Two-electron density-matrix bounds for HBN⁻, (8e, 8o)

The model geometry is linear, with these bond lengths in Å: B–N 1.26; B–H 1.20. H is the Coulomb Hamiltonian of 8 electrons in the 8 natural orbitals of a ¹A₁ CASSCF/cc-pVTZ solution, with 3 inner orbitals (3 a₁) kept full. This finite model is defined by its integrals in double precision, and its lower bounds say nothing about the continuum.

Orbitals (C2v labels; main atomic weights):
1 (a₁): σ(B–N, B–H); H 1s 42%, B 2s 37%
2 (a₁): σ(B–N); N 2p 49%, B 2p 31%
3 (b₁), 4 (b₂): π(B–N); N 2p 59%, B 2p 40%
5 (b₁), 6 (b₂): π*(B–N); B 2p 55%, N 2p 41%
7 (a₁): σ*(B–N, B–H); B 2s 57%, H 1s 21%
8 (a₁): σ*(B–N, B–H); B 2p 44%, H 1s 25%, non-valence 13%

The determinant Φ with occupations |22220000⟩ lies at −79.6955 hartree. E is H's lowest singlet eigenvalue, in millihartree (mEh) from there, and −E will be called the correlation energy. How closely does each positivity condition bound E, and what does it forbid?

Energy bounds are rounded outwards (lower ones down, upper ones up). The gaps and percentages that follow come from the printed numbers, and are rounded down where marked ≥.

⟨H⟩ is linear in the one- and two-electron density matrices (the moments), so its minimum under conditions that every state obeys is a lower bound, here certified in interval arithmetic. The minimizing moments are called the optimum. With annihilators a, occupations n = a†a and their total N, ⟨B†B⟩ ≥ 0 for any linear combination B of monomials aa (D), a†a† (Q) or a†a (G). For aaa (T1) or a†aa (T2), the three-electron terms cancel in ⟨B†B + BB†⟩ ≥ 0. The moments are spin-invariant, and obey the sum rules ⟨X(N − 8)⟩ = ⟨XS_z⟩ = 0 for X = 1 or a†a. So the 8 electrons form 10 singlet and 18 triplet pairs, as do the 8 holes. The 352 distinct moments fill blocks of these sizes.
operators | A₁ | A₂ | B₁ | B₂
D, Q, spin 0 | 16 | 4 | 8 | 8
D, Q, spin 1 | 8 | 4 | 8 | 8
G, spin 0 | 24 | 8 | 16 | 16
G, spin 1 | 24 | 8 | 16 | 16
T1, spin 1/2 | 52 | 32 | 42 | 42
T1, spin 3/2 | 12 | 16 | 14 | 14
T2, spin 1/2 | 160 | 96 | 128 | 128
T2, spin 3/2 | 64 | 48 | 56 | 56

H couples Φ by V = 217 mEh to a function with occupations |22111100⟩ that lies Δ = 1073 above it, so those two alone reach about Δ/2 − √(V² + Δ²/4) = −42. Full CI (492 ¹A₁ functions) gives a state Ψ with the leading weights |22220000⟩ 0.921, |22111100⟩ 0.018, |22022000⟩ 0.014, |22200200⟩ 0.014, |21121010⟩ 0.0045, |21210110⟩ 0.0045 and occupations 1.981, 1.976, 1.940, 1.940, 0.061, 0.061, 0.031, 0.012. Ψ proves E ≤ −126.473 and is numerically exact, so a lower bound's gap to that is its own slack. Among cheaper upper bounds, CISD (51 functions) gives −117.2, CISDT (159 functions) gives −117.5 and CISDTQ (333 functions) gives −126.23.

In the ladder, Pauli caps each spin orbital at one electron. An eigenvalue is the least value of a condition's mean square over B with coefficients of norm 1, and the last column has those below −10⁻⁵ of the next two conditions, at each optimum.
conditions | E ≥ | gap | gap over −E | seconds | eigenvalues
D | −5120 | 4993.527 | 3948% | 0.07 | Q −3.0, G −12
D+Pauli | −3106 | 2979.527 | 2356% | 0.08 | Q −1.0, G −5.7
DQ | −725 | 598.527 | 473% | 0.08 | G −1.3, T1 −0.32
DG | −143.01 | 16.537 | 13% | 0.2 | Q −0.047, T1 −0.047
DQG | −136.84 | 10.367 | 8.2% | 0.2 | T1 −0.0069, T2 −0.0087
DQG+T1 | −131.16 | 4.687 | 3.7% | 0.4 | T2 −0.0024
DQG+T2 | −127.282 | 0.809 | 0.64% | 2.4 | –
DQG+T1+T2 | −127.282 | 0.809 | 0.64% | 1.9 | –

D alone lets orbital 1 [σ(B–N, B–H)] hold 3.71 electrons, and Pauli closes 40% of the D gap.

The D+Pauli optimum violates Q, for example on orbitals 1 [σ(B–N, B–H)] and 7 [σ*(B–N, B–H)]. For B = a†₁↑a†₇↑, B†B = (1−n₁↑)(1−n₇↑) = 1 − n₁↑ − n₇↑ + n₁↑n₇↑ has the mean 0.004 in Ψ, but −0.700 in that optimum. In all, Q closes 80% of the D+Pauli gap. Imposing this inequality alone gives E ≥ −2941, or 6.9% of the gain from Q. All of Q on these 2 orbitals gives E ≥ −2836, or 11% of that gain.

The DQ optimum violates G, for example on orbitals 5, 6 [π*(B–N)]. For B = a†₅↑a₆↑, B†B = (1−n₅↑)n₆↑ = n₆↑ − n₅↑n₆↑ has the mean 0.026 in Ψ, but −0.077 in that optimum. In all, G closes 98% of the DQ gap. Imposing this inequality alone gives E ≥ −715, or 1.7% of the gain from G. All of G on these 2 orbitals gives E ≥ −712, or 2.2% of that gain.

The DG optimum violates Q, for example on orbitals 3 [π(B–N)] and 5 [π*(B–N)]. Take B₁ = a†₅↑a†₅↓ and B₂ = a†₃↑a†₃↓.
rounded mean of | Ψ | DG
B₁†B₁ = (1−n₅↑)(1−n₅↓) = 1 − n₅↑ − n₅↓ + n₅↑n₅↓ | 0.956 | 0.956
B₂†B₂ = (1−n₃↑)(1−n₃↓) = 1 − n₃↑ − n₃↓ + n₃↑n₃↓ | 0.017 | 0.013
B₁†B₂ = a₅↓a₅↑a†₃↑a†₃↓ = a†₃↑a†₃↓a₅↓a₅↑ | −0.123 | −0.137
In the last column the cross term's size exceeds the Cauchy–Schwarz limit √(0.956×0.013) = 0.111. For B = B₁ + 6B₂, ⟨B†B⟩ = 0.956 + 36×0.013 − 12×0.137 = −0.220, against 0.092 in Ψ. In all, Q closes 37% of the DG gap. Imposing this 2×2 block alone gives E ≥ −142.90, or 1.8% of the gain from Q. All of Q on these 2 orbitals gives E ≥ −142.90, or 1.8% of that gain.

The DQG optimum violates T1, for example on orbitals 1 [σ(B–N, B–H)], 3, 4 [π(B–N)], 5, 6 [π*(B–N)] and 7 [σ*(B–N, B–H)]. Take B₁ = a₄↑a₃↑a₁↓, B₂ = a₇↑a₆↑a₃↓ and B₃ = a₆↑a₅↑a₁↓, with {B₁†, B₂} = 0 (braces are anticommutators).
rounded mean of | Ψ | DQG
{B₁†, B₁} = n₁↓n₃↑n₄↑ + (1−n₁↓)(1−n₃↑)(1−n₄↑) = 1 − n₁↓ − n₃↑ − n₄↑ + n₁↓n₃↑ + n₁↓n₄↑ + n₃↑n₄↑ | 0.9367 | 0.9366
{B₂†, B₂} = n₃↓n₆↑n₇↑ + (1−n₃↓)(1−n₆↑)(1−n₇↑) | 0.0208 | 0.0243
{B₃†, B₃} = n₁↓n₅↑n₆↑ + (1−n₁↓)(1−n₅↑)(1−n₆↑) | 0.0114 | 0.0033
{B₁†, B₃} = [n₁↓ + (1−n₁↓)]a†₃↑a†₄↑a₆↑a₅↑ = a†₃↑a†₄↑a₆↑a₅↑ | −0.0496 | −0.0549
{B₂†, B₃} = −[n₆↑ + (1−n₆↑)]a†₃↓a†₇↑a₅↑a₁↓ = −a†₃↓a†₇↑a₅↑a₁↓ | −0.0050 | −0.0083
For B = B₁ + 3B₂ + 11B₃, the last column gives ⟨B†B + BB†⟩ = 0.9366 + 9×0.0243 + 121×0.0033 − 22×0.0549 − 66×0.0083 = −0.2010, against 1.0821 in Ψ. In all, T1 closes 55% of the DQG gap. Imposing this 3×3 block alone gives E ≥ −136.79, or 0.9% of the gain from T1. All of T1 on these 6 orbitals gives E ≥ −135.75, or 19% of that gain.

The DQG optimum violates T2, for example on orbitals 1 [σ(B–N, B–H)], 3, 4 [π(B–N)] and 5, 6 [π*(B–N)]. Take B₁ = a†₁↓a₆↑a₅↑ and B₂ = a†₁↓a₄↑a₃↑.
rounded mean of | Ψ | DQG
{B₁†, B₁} = (1−n₁↓)n₅↑n₆↑ + n₁↓(1−n₅↑)(1−n₆↑) = n₁↓ − n₁↓n₅↑ − n₁↓n₆↑ + n₅↑n₆↑ | 0.9360 | 0.9384
{B₂†, B₂} = (1−n₁↓)n₃↑n₄↑ + n₁↓(1−n₃↑)(1−n₄↑) | 0.0107 | 0.0013
{B₁†, B₂} = [(1−n₁↓) + n₁↓]a†₅↑a†₆↑a₄↑a₃↑ = a†₅↑a†₆↑a₄↑a₃↑ | −0.0496 | −0.0549
In the last column the cross term's size exceeds the Cauchy–Schwarz limit √(0.9384×0.0013) = 0.0349. For B = B₁ + 12B₂, ⟨B†B + BB†⟩ = 0.9384 + 144×0.0013 − 24×0.0549 = −0.1920, against 1.2864 in Ψ. In all, T2 closes 92% of the DQG gap. Imposing this 2×2 block alone gives E ≥ −136.82, or 0.2% of the gain from T2. All of T2 on these 5 orbitals gives E ≥ −136.43, or 4.3% of that gain.

T2 closes 83% of the DQG+T1 gap. Its eigenvalue −0.0024 at that optimum belongs to B = 0.54 n₆↑a₄↑ + 0.34 a†₅↑a₆↑a₃↑ + 0.30 n₆↓a₄↑ + 0.24 a†₆↓a₆↑a₄↓ + 0.21 a†₅↓a₆↑a₃↓ + …

The optima's moments, here and above, are uncertified. In this selection, n with no arrow counts both spins, and S is an orbital's spin.
rounded mean of | Ψ | DQG+T1+T2 | DQG+T1 | DQG | DQ
n₁ | 1.981 | 1.980 | 1.979 | 1.975 | 1.886
n₂ | 1.976 | 1.976 | 1.974 | 1.974 | 1.668
n₃, n₄ | 1.940 | 1.938 | 1.935 | 1.931 | 1.678
n₅, n₆ | 0.061 | 0.062 | 0.066 | 0.069 | 0.322
n₇ | 0.031 | 0.032 | 0.035 | 0.035 | 0.334
n₈ | 0.012 | 0.012 | 0.012 | 0.015 | 0.112
a†₅↑a†₅↓a₃↓a₃↑ | −0.123 | −0.124 | −0.127 | −0.127 | −0.374
a†₇↑a†₇↓a₁↓a₁↑ | −0.050 | −0.050 | −0.047 | −0.040 | 0.011
a†₇↑a†₇↓a₂↓a₂↑ | −0.049 | −0.049 | −0.053 | −0.050 | −0.298
S₃·S₅ | −0.015 | −0.015 | −0.017 | −0.016 | −0.010
S₃·S₄ | −0.007 | −0.007 | −0.008 | −0.009 | 0.047

So −127.282 ≤ E ≤ −126.473. CISD provably holds at least 117.2/136.84 ≥ 85.6% of the correlation energy by DQG, and 117.2/127.282 ≥ 92.0% by DQG+T1+T2.